Zero-range trimers of three identical ⁷Li bosons

Three identical ⁷Li bosons are at rest in the continuum, with orbital angular momentum L = 0. Units are such that ħ²/2m = 1. The ⁷Li–⁷Li pairs have zero-range s-wave forces, which act only while the third particle's wave number q is below Λ = 1. The scattering length is a = −20, −100, −1000, ∞, 5000, 300 or 10. Enclose the trimers' energies E = −B.

Bounds and ranges are rounded outwards (lower ends down, upper ends up), with λ rounded up. Percentage excesses and successive ratios come from the printed bounds.

Counting levels. Below the dimer threshold, the number of levels under −B equals the number of eigenvalues above 1 of the Skorniakov–Ter-Martirosian kernel K(q, q′) on 0 < q < Λ (Birman–Schwinger). With k = ħ²/2m, a pair ij and its spectator l have kinetic energy κp² + νq², where κ = kᵢ + kⱼ and ν = kₗ + kᵢkⱼ/κ, and d(q) is the pair's inverse scattering amplitude. Passing a particle k from a pair κ to a pair κ′ contributes w/(π sin φ) times the Legendre function Q₀(z) = artanh(1/z), where sin φ = k/√(κκ′) and w counts the exchanges:
⁷Li–⁷Li has κ = 2 and ν = 3/2, so d(q) = √((3/4)q² + (1/2)B) − 1/a;
w = 2 and sin φ ≈ 0.5000 give K ≈ 1.273 Q₀[(2q² + 2q′² + B)/(2qq′)]/√(d(q) d(q′)).
These decimals are rounded, and everything is calculated from the unrounded κ, ν and sin φ.

Scale invariance. At B = 1/a = 0 and without the cut-off, K multiplies q^(is − 1/2) by 2w sinh(φs)/[s sin 2φ cosh(πs/2)]. At s = 0 and φ ≈ 0.52360 this becomes 2wφ/sin 2φ, which is at most λ = 2.419. It falls to 1 at s₀ ∈ [1.00623, 1.00624], so when every a is infinite there is an Efimov tower, with energy ratios tending to exp(2π/s₀) ≈ 515. Since Q₀ is positive and falls as B grows, Schur's test rules out levels below −B if d(q) ≥ λq√(ν/κ) for all q < Λ. Take a = −20. The worst q is Λ, so B ≤ κ(λΛ√(ν/κ) + 1/a)² − νΛ² ≤ 6.87.

Sharper tests. A trace of K² or K⁴ below 1 also excludes levels. For two-sided bounds, K is interpolated at n Gauss points on each of about 6 panels (more at shallower depths). Analyticity bounds the error in the Hilbert–Schmidt norm by a δ ∝ 3⁻ⁿ, and no eigenvalue moves by more. For the lowest level:
test | B ≥ | B ≤ | its excess over the best lower bound | time
Schur's test | – | 6.87 | 21852% | <0.01 s
tr K² < 1 | – | 0.0374 | 20% | 0.04 s
tr K⁴ < 1 | – | 0.031477 | 0.58% | 0.04 s
n = 7, δ ≈ 0.063 | 0.0074 | 0.053 | 69% | 0.07 s
n = 10, δ ≈ 0.0023 | 0.0306 | 0.0320 | 2.3% | 0.05 s
n = 14, δ ≈ 2.9×10⁻⁵ | 0.031286 | 0.031304 | 0.029% | 0.06 s
n = 19, δ ≈ 1.2×10⁻⁷ | 0.03129490 | 0.03129509 | 0.00061% | 0.07 s
At that level K's largest eigenvalues in size are about 1.000, 0.238, 0.056, 0.014 and 0.003; all but the 1 are slack in the traces. As the depth below threshold shrinks, the three highest eigenvalues rise (uncertified; the trace runs over all, unrounded):
depth | first | second | third | tr K²
3 | 0.1152 | 0.00158 | 2.6×10⁻⁵ | 0.01327
0.3 | 0.5604 | 0.0572 | 0.00622 | 0.3174
0.03 | 1.006 | 0.2415 | 0.0571 | 1.074
0.003 | 1.213 | 0.4251 | 0.1463 | 1.677
0.0003 | 1.268 | 0.5125 | 0.2141 | 1.928
3×10⁻⁶ | 1.278 | 0.5365 | 0.2450 | 2.002
3×10⁻⁸ | 1.278 | 0.5369 | 0.2457 | 2.004

The spectrum, with n = 19 (14 for the last column) and up to five levels. Depths are measured from the threshold.
a | threshold B | depths of the levels | any other is shallower than
−20 | 0 | [0.03129, 0.03130] | 2×10⁻¹¹
−100 | 0 | [0.05632, 0.05633] | 2×10⁻¹¹
−1000 | 0 | [0.06261, 0.06262]; [8.935×10⁻⁵, 8.937×10⁻⁵] | 2×10⁻¹¹
∞ | 0 | [0.063323, 0.063324]; [0.00012042, 0.00012043]; [2.3380×10⁻⁷, 2.3382×10⁻⁷]; [4.5395×10⁻¹⁰, 4.5399×10⁻¹⁰] | 2×10⁻¹¹
5000 | 8.000×10⁻⁸ | [0.06346, 0.06347]; [0.0001269, 0.0001270]; [5.050×10⁻⁷, 5.051×10⁻⁷]; [5.554×10⁻¹¹, 5.560×10⁻¹¹] | 2×10⁻¹¹
300 | 2.222×10⁻⁵ | [0.06569, 0.06570]; [0.0002244, 0.0002245]; [5.554×10⁻⁷, 5.555×10⁻⁷] | 2×10⁻⁹
10 | 0.02000 | [0.1285, 0.1286]; [1.010×10⁻⁵, 1.012×10⁻⁵] | 2×10⁻⁶
At a = ∞ successive ratios lie in [525.8, 525.9], [515.0, 515.1] and [514.9, 515.1], against the limit of about 515. At a = −20, −100 and −1000 the trimer is Borromean, as no pair binds.